Ising model on the ABC-stacked kagome lattice, with J₁, J₂, J₃, J₄ and h

The infinite ABC-stacked kagome lattice has sites (3,0,0), (1,1,0), (0,1,1), repeated with periods (2,0,1), (0,2,−1) and (−2,2,1), with metric R² = x² + xy + y² + 4z². Each site has a spin σ = ±1, and H = Σ J σᵢσⱼ − Σ h σᵢ, counting each pair once, with couplings labelled by symmetry class.

class | R² | example | pairs per site
1 | 3 | (3,0,0) to (1,1,0) | 2
2 | 5 | (1,1,0) to (0,1,1) | 2
3 | 8 | (−2,1,0) to (0,1,1) | 2
4 | 9 | (3,0,0) to (0,3,0) | 2

Bound the ground-state energy per site, E₀, for (J₁, J₂, J₃, J₄, h) = (20, 7, 3, −6, 1), (3, 2, 1, 2, 2), (3, 1, 1, −1, 19) and (6, 3, 1, 2, 3).

With spatial averages M = ⟨σ⟩ and C = ⟨σᵢσⱼ⟩, the energy per site is E = 2J₁C₁ + 2J₂C₂ + 2J₃C₃ + 2J₄C₄ − hM. An inequality that holds in every state of a small cluster can be averaged over all the cluster's symmetry images. That makes it a linear constraint on these moments in any configuration, periodic or not. Below, a, b, c, … are the values on a cluster's sites, in order, and brackets give the classes of their pairs. Each step adds a constraint that the last optimum violates, and minimizes E again. The steps were picked from a wider search, with the final certificate known.

For (20, 7, 3, −6, 1), E = −M + 40C₁ + 14C₂ + 6C₃ − 12C₄. Term by term, E ≥ −73 at the moments (M, C₁, C₂, C₃, C₄) = (1, −1, −1, −1, 1).
On the pair a (−2,1,0), b (0,1,1) [in class 3], L₁ = ⟨(1−a)(1−b)⟩ = 1 − 2M + C₃ ≥ 0. It was −2 at the last optimum; now linear programming gives E ≥ −72 at (0, −1, −1, −1, 1).
On the equilateral triangle a (2,−1,0), b (3,0,0), c (1,1,0) [all pairs in class 1], ⟨(a+b+c)²⟩ = 3 + 6C₁ ≥ 1, as the sum is odd, so L₂ = 1 + 3C₁ ≥ 0. It was −2; now E ≥ −136/3 at (0, −1/3, −1, −1, 1).
On (1,1,0), (0,1,1), (1,2,1) [bc in class 1; ab, ac in 2], (a+b+c)² ≥ 1 gives L₃ = 1 + C₁ + 2C₂ ≥ 0. It was −4/3; now E ≥ −36 at (0, −1/3, −1/3, −1, 1).
On (2,−1,0), (1,1,0), (0,1,1) [ab in 1; bc in 2; ac in 3], (a+b+c)² ≥ 1 gives L₄ = 1 + C₁ + C₂ + C₃ ≥ 0. It was −2/3; now E ≥ −97/3 at (1/3, −1/3, −1/3, −1/3, 1).
On the rectangle a (2,−1,0), b (1,1,0), c (1,−1,1), d (0,1,1) [ab, cd in 1; ac, bd in 2; ad, bc in 3], ⟨(a+b+c+d−1)²⟩ = 5 − 8M + 4C₁ + 4C₂ + 4C₃ ≥ 1, so L₅ = 1 − 2M + C₁ + C₂ + C₃ ≥ 0. It was −2/3; now E ≥ −32 at (0, −1/3, −1/3, −1/3, 1).
On a (2,−1,0), b (3,0,0), c (1,1,0), d (1,−1,1), e (0,1,1), f (1,2,1), add these lines, whose means follow the arrows:
  ab + ac + bc + ef → 4C₁
  2ad + ce + cf → 4C₂
  ae + bf → 2C₃
  −2df → −2C₄
  be − af → 0, in a further class 5, with R² = 11
Over 2⁶ states the least sum is −4, so L₆ = 2 + 2C₁ + 2C₂ + C₃ − C₄ ≥ 0. It was −2/3; now E ≥ −85/3 at (1/3, −1/3, −1/3, 1/3, 1).
On (−2,1,0), (1,1,0), (0,1,1) [bc in 2; ac in 3; ab in 4], (b+c−a)² ≥ 1 gives L₇ = 1 + C₂ − C₃ − C₄ ≥ 0. It was −2/3; now E ≥ −250/9 at (2/9, −1/3, −1/9, −1/9, 1).
On a (3,0,0), b (1,1,0), c (−1,2,0), d (0,3,0), e (0,1,1), f (3,1,1), g (1,2,1), k (−1,3,1), add:
  −(b + c + d + e + g + k) → −6M
  bc + bd + cd + eg + ek + gk → 6C₁
  3af + be + bg + ce + ck + dg + dk → 9C₂
  −3(ad + ef) → −6C₄
  bk + cg − 2de → 0, in a further class 3′, with R² = 8
Over 2⁸ states the least sum is −9, so L₈ = 3 − 2M + 2C₁ + 3C₂ − 2C₄ ≥ 0. It was −4/9; now E ≥ −248/9 at (0, −1/3, −1/9, −1/9, 1).
The certificate is E + 248/9 = (80/9)L₂ + (37/6)L₆ + (1/6)L₇ + (1/2)L₈ + (14/3)(1 − C₄), in which no term is negative. From above, a search of periodic cells suggests σ = −1 only where 2x − z ≡ 0, 1, 2 mod 6 (18-site cell). Per cell 24 of 36, 20 of 36, 20 of 36 and 0 of 36 pairs are antiparallel, which matches the optimum, so E₀ = −248/9.
Relative to the ordering energy (a uniformly random configuration’s energy minus this one’s), 248/9, the gap went 165%, 161%, 65%, 31%, 17%, 16%, 2.8%, 0.81%, 0, and dropping one constraint reopens it to 65% (L₂), 15% (L₆), 0.40% (L₇) or 0.81% (L₈). For general couplings the multipliers are (6J₁ − 4J₂ − 4J₃)/9 on L₂, (4J₂ + 4J₃ − 3h)/6 on L₆, (4J₂ − 8J₃ − 3h)/6 on L₇, h/2 on L₈ and (2J₃ − 4J₂ − 6J₄)/3 on (1 − C₄). Varying h alone, the proof holds for 0 ≤ h ≤ 4/3.

For (3, 2, 1, 2, 2), E = −2M + 6C₁ + 4C₂ + 2C₃ + 4C₄. With L₁ to L₈, E ≥ −8 at (0, −1/3, −1/3, −1/3, −1).
On (1,−2,0), (−2,1,0), (1,1,0) [all pairs in class 4], (a+b+c)² ≥ 1 gives L₉ = 1 + 3C₄ ≥ 0. It was −2; now E ≥ −16/3 at (0, −1/3, −1/3, −1/3, −1/3).
On a (1,−2,0), b (−1,−1,0), c (2,−1,0), d (−2,1,0), e (1,1,0), f (−1,2,0), g (−1,0,1), k (0,1,1), add:
  −2(a + b + c + d + e + f) → −12M
  8df + 6gk + 5(bd + ef) + 2(ab + ac + ce) → 30C₁
  8(dg + fk) + 4(bg + ek) → 24C₂
  6(dk + fg) → 12C₃
  5(bf + de) + 2(ad + ae + bc + cf) → 18C₄
  2(bk + eg) − 2(ak + cg) → 0, in class 5
Over 2⁸ states the least sum is −24, so L₁₀ = 4 − 2M + 5C₁ + 4C₂ + 2C₃ + 3C₄ ≥ 0. It was −2/3; now E ≥ −14/3 at (1/3, −1/3, −1/3, 1/3, −1/3).
The certificate is E + 14/3 = (1/3)L₂ + (1/3)L₉ + L₁₀. Take σ = −1 only at (1,0,−1), (1,1,0), (0,3,0), (−1,0,1), (0,1,1), (2,3,1), (2,1,2), (1,3,2), with periods (4,−2,0), (0,4,−2), (2,4,2) (18-site cell). Per cell 24 of 36, 20 of 36, 24 of 36 and 24 of 36 pairs are antiparallel, and the moments are (1/9, −1/3, −1/9, −1/3, −1/3), so E₀ = −14/3.
Relative to the ordering energy, 14/3, the gap went 71%, 14%, 0, and dropping one constraint reopens it to 14% (L₂), 14% (L₉) or 14% (L₁₀). The simpler choice of σ = −1 only where x + 5y − 2z ≡ 3, 9 mod 18 (9-site cell) has moments (1/9, −1/3, −1/3, 1/3, −1/3), so the certificate's nonzero term is L₁₀ = 4/9, and it lies 4/9 above the lower bound.

For (3, 1, 1, −1, 19), E = −19M + 6C₁ + 2C₂ + 2C₃ − 2C₄. With L₁ to L₁₀, E ≥ −19 at (1, −1/3, 1/3, 1, 1/3).
On (3,0,0), (1,1,0) [in class 1], L₁₁ = ⟨(1−a)(1−b)⟩ = 1 − 2M + C₁ ≥ 0. It was −4/3; now E ≥ −23/2 at (1/2, 0, 0, 0, 1).
On the sites of L₈, add:
  −(a + f) − 2(d + e) − 3(b + c + g + k) → −18M
  bc + bd + cd + eg + ek + gk → 6C₁
  3af + bg + ce + ck + dk → 7C₂
  ag + bf → 2C₃
  −3(ad + ef) → −6C₄
  bk + cg − 2de → 0, in class 3′
Over 2⁸ states the least sum is −13, so L₁₂ = 13 − 18M + 6C₁ + 7C₂ + 2C₃ − 6C₄ ≥ 0. It was −2; now E ≥ −34/3 at (2/3, 1/3, 1/3, 1/3, 1).
The certificate is E + 34/3 = (13/4)L₁ + (17/12)L₇ + (11/2)L₁₁ + (1/12)L₁₂ + (1/12)(1 − C₄). Take σ = −1 only where 2x − z ≡ 0 mod 6 (18-site cell). Per cell 12 of 36, 12 of 36, 12 of 36 and 0 of 36 pairs are antiparallel, which matches the optimum, so E₀ = −34/3.
Relative to the ordering energy, 34/3, the gap went 68%, 1.5%, 0, and dropping one constraint reopens it to 32% (L₁), 7.1% (L₇), 56% (L₁₁) or 1.5% (L₁₂). As C₃ = 1/3 − (1/2)L₁ − (7/6)L₇ − L₁₁ + (1/6)L₁₂ + (1/6)(1 − C₄), any configuration within ε of E₀ has 1/3 − (14/17)ε ≤ C₃ ≤ 1/3 + 2ε.

For (6, 3, 1, 2, 3), E = −3M + 12C₁ + 6C₂ + 2C₃ + 4C₄. With L₁ to L₁₂, E ≥ −23/3 at (1/3, −1/3, −1/3, 1/3, −1/3).
On a (1,−2,0), b (−1,−1,0), c (2,−1,0), d (−2,1,0), e (1,1,0), f (−1,2,0), g (1,−1,1), k (−1,0,1), l (0,1,1), m (1,2,1), o (−1,3,1), add:
  −2(a + b + c + d + g + k + m + o) − 4(e + f + l) → −28M
  3(ac + bd) + 2(ab + ce + df + ef + gl + kl + lm + lo) → 22C₁
  4(el + fl) + 2(ag + bk + cg + dk + em + fo) → 20C₂
  2(cl + dl + eg + fk) → 8C₃
  2(ae + bf + cf + de + gm + ko) + ad + bc → 14C₄
Over 2¹¹ states the least sum is −20, so L₁₃ = 10 − 14M + 11C₁ + 10C₂ + 4C₃ + 7C₄ ≥ 0. It was −8/3; now E ≥ −37/5 at (1/15, −1/3, −1/3, 1/15, −1/3).
The certificate is E + 37/5 = 2L₂ + (9/10)L₃ + (3/10)L₉ + (4/5)L₁₀ + (1/10)L₁₃. Take σ = −1 only where 2x − 3y + 4z ≡ 0, 1, 3, 5, 6, 8, 11, 14 mod 16 (24-site cell). Per cell 32 of 48, 32 of 48, 24 of 48 and 32 of 48 pairs are antiparallel, and the moments are (0, −1/3, −1/3, 0, −1/3), so −37/5 ≤ E₀ ≤ −22/3. The gap, (1/10)·(2/3) = 1/15, comes from L₁₃ = 2/3. The search did not close it.
Relative to the ordering energy, 22/3, the gap went 4.5%, 0.91%, and dropping one constraint widens it to 55% (L₂), 9.1% (L₃), 9.1% (L₉), 7.1% (L₁₀) or 4.5% (L₁₃). The simpler choice of σ = −1 only at (−3,0,0), (1,1,0), (0,3,0), (−1,0,1), (0,1,1), (2,3,1), (2,1,2), (1,1,3), with periods (4,−2,0), (0,4,−2), (2,4,2) (18-site cell) has moments (1/9, −1/3, −1/3, −1/9, −1/9), so the certificate's nonzero terms are L₉ = 2/3, L₁₀ = 2/9 and L₁₃ = 2/9, and it lies (3/10)·(2/3) + (4/5)·(2/9) + (1/10)·(2/9) = 2/5 above the lower bound.

The searches whose results were kept took 2 s.